Glauber dynamics of the Ising antiferromagnet in a field on the square lattice

Every site of the square lattice (each site has 4 neighbours) has a spin + or −. A configuration's weight has a factor 2/3 per bond with equal spins and 5 per +. At rate 1 each site is redrawn given the rest. Bound the generator's least nonzero decay rate Δ, for all large periodic systems whose sides are multiples of 6 cells.

All bounds and ranges are rounded outwards (lower limits down, upper ones up). The percentage width comes from the printed bounds.

Dobrushin's bound. A one-site difference between two coupled copies heals at rate 1. It spreads to a neighbour no faster than its influence, the total variation by which it changes that neighbour's law. So Δ ≥ 1 − Σ influence. Throughout, outside neighbours are treated as independent, even if shared or adjacent, which only adds cases. A site's law, as one neighbour (the partner) changes, with one row for each value of its odds:
other neighbours | odds +:− without the partner | P(+) if the partner is +, − | influence
+++ | 40:27 | 80/161, 20/29 | 900/4669
++− | 10:3 | 20/29, 5/6 | 25/174
+−− | 15:2 | 5/6, 45/49 | 25/294
−−− | 135:8 | 45/49, 405/421 | 900/20629
With the largest influences rounded up, 1 − (4·0.1928) gives Δ ≥ 0.2288.

Pairs. Minus the generator is a sum H of projectors hₓ = 1 − (conditional average over site x), which commute unless adjacent, so H² ≥ H + Σ{h,h′} over bonds. Also {h,h′} ≥ −c(h + h′), with c the two sites' maximal correlation given the rest. The largest distinct values:
their odds without each other | joint weights | c²
40:27, 40:27 | [[1600,1620], [1620,729]] | 1458000²/(3220·2349·3220·2349) = 0.03716
So the largest c equals the largest influence, and this gains nothing on Dobrushin.

The coefficient of h may depend on the other sites, which h leaves alone. An exact check shows {h,h′} + ah + a′h′ ≥ 0 with these a, listed by the site's odds without its partner, for partner +, −:
40:27 → 0.16, 0.26; 135:8 → 0.04, 0.16; 10:3 → 0.13, 0.24; 15:2 → 0.08, 0.2
Over its bonds, a site's a add up to 4·0.16 = 0.64 amid ++++; 0.26 + 3·0.13 = 0.65 amid +++−; 2·0.24 + 2·0.08 = 0.64 amid ++−−; 0.04 + 3·0.2 = 0.64 amid +−−−; 4·0.16 = 0.64 amid −−−−. The largest possible sum is 0.65, so Δ ≥ 0.35.

Clusters. A semidefinite program shares the products in H² among the bonds and the connected sets of k sites, so that each set's Σb{h,h′} + Σah is ≥ 0 for every boundary. Then Δ ≥ 1 − Σa, summed over the sets that contain a site.
k | shapes | boundary cases | Δ ≥ (each a constant) | Δ ≥ (each a depends on the neighbours) | unknowns in the latter | seconds
2 | 1 | 10 | 0.2289 | 0.381 | 8 | 0.01
3 | 1 | 40 | 0.273 | 0.391 | 27 | 0.06
4 | 3 | 149 | 0.326 | 0.398 | 61 | 0.9
5 | 4 | 663 | 0.383 | 0.405 | 153 | 37
Without the positive products of non-neighbours, k = 5 gives 0.391.

Upper bound. Δ ≤ ⟨H²⟩/⟨H⟩ for any test function. Take Σεₓuₓ, with u = 1, −1 on +, − and ε alternating in sign. With dₓ = hₓuₓ, the ratio is 1 + 2Σ_bonds Re(ε*ε′)⟨dd′⟩/Σ_sites |ε|²⟨d²⟩. Each average lies between its extremes over all boundary conditions of a surrounding patch:
patch | ⟨d²⟩ | ⟨dd′⟩ | Δ ≤
8 sites (0.01 s) | 0.635 to 0.911 | 0.087 to 0.155 | 0.619
10 sites (0.01 s) | 0.648 to 0.869 | 0.089 to 0.145 | 0.591
14 sites (0.02 s) | 0.664 to 0.81 | 0.093 to 0.13 | 0.541
20 sites (0.4 s) | 0.715 to 0.798 | 0.097 to 0.116 | 0.514
Per cell, the last is 1 + (−4·0.097)/(0.798). So 0.405 ≤ Δ ≤ 0.514, a width of 21% of the upper bound.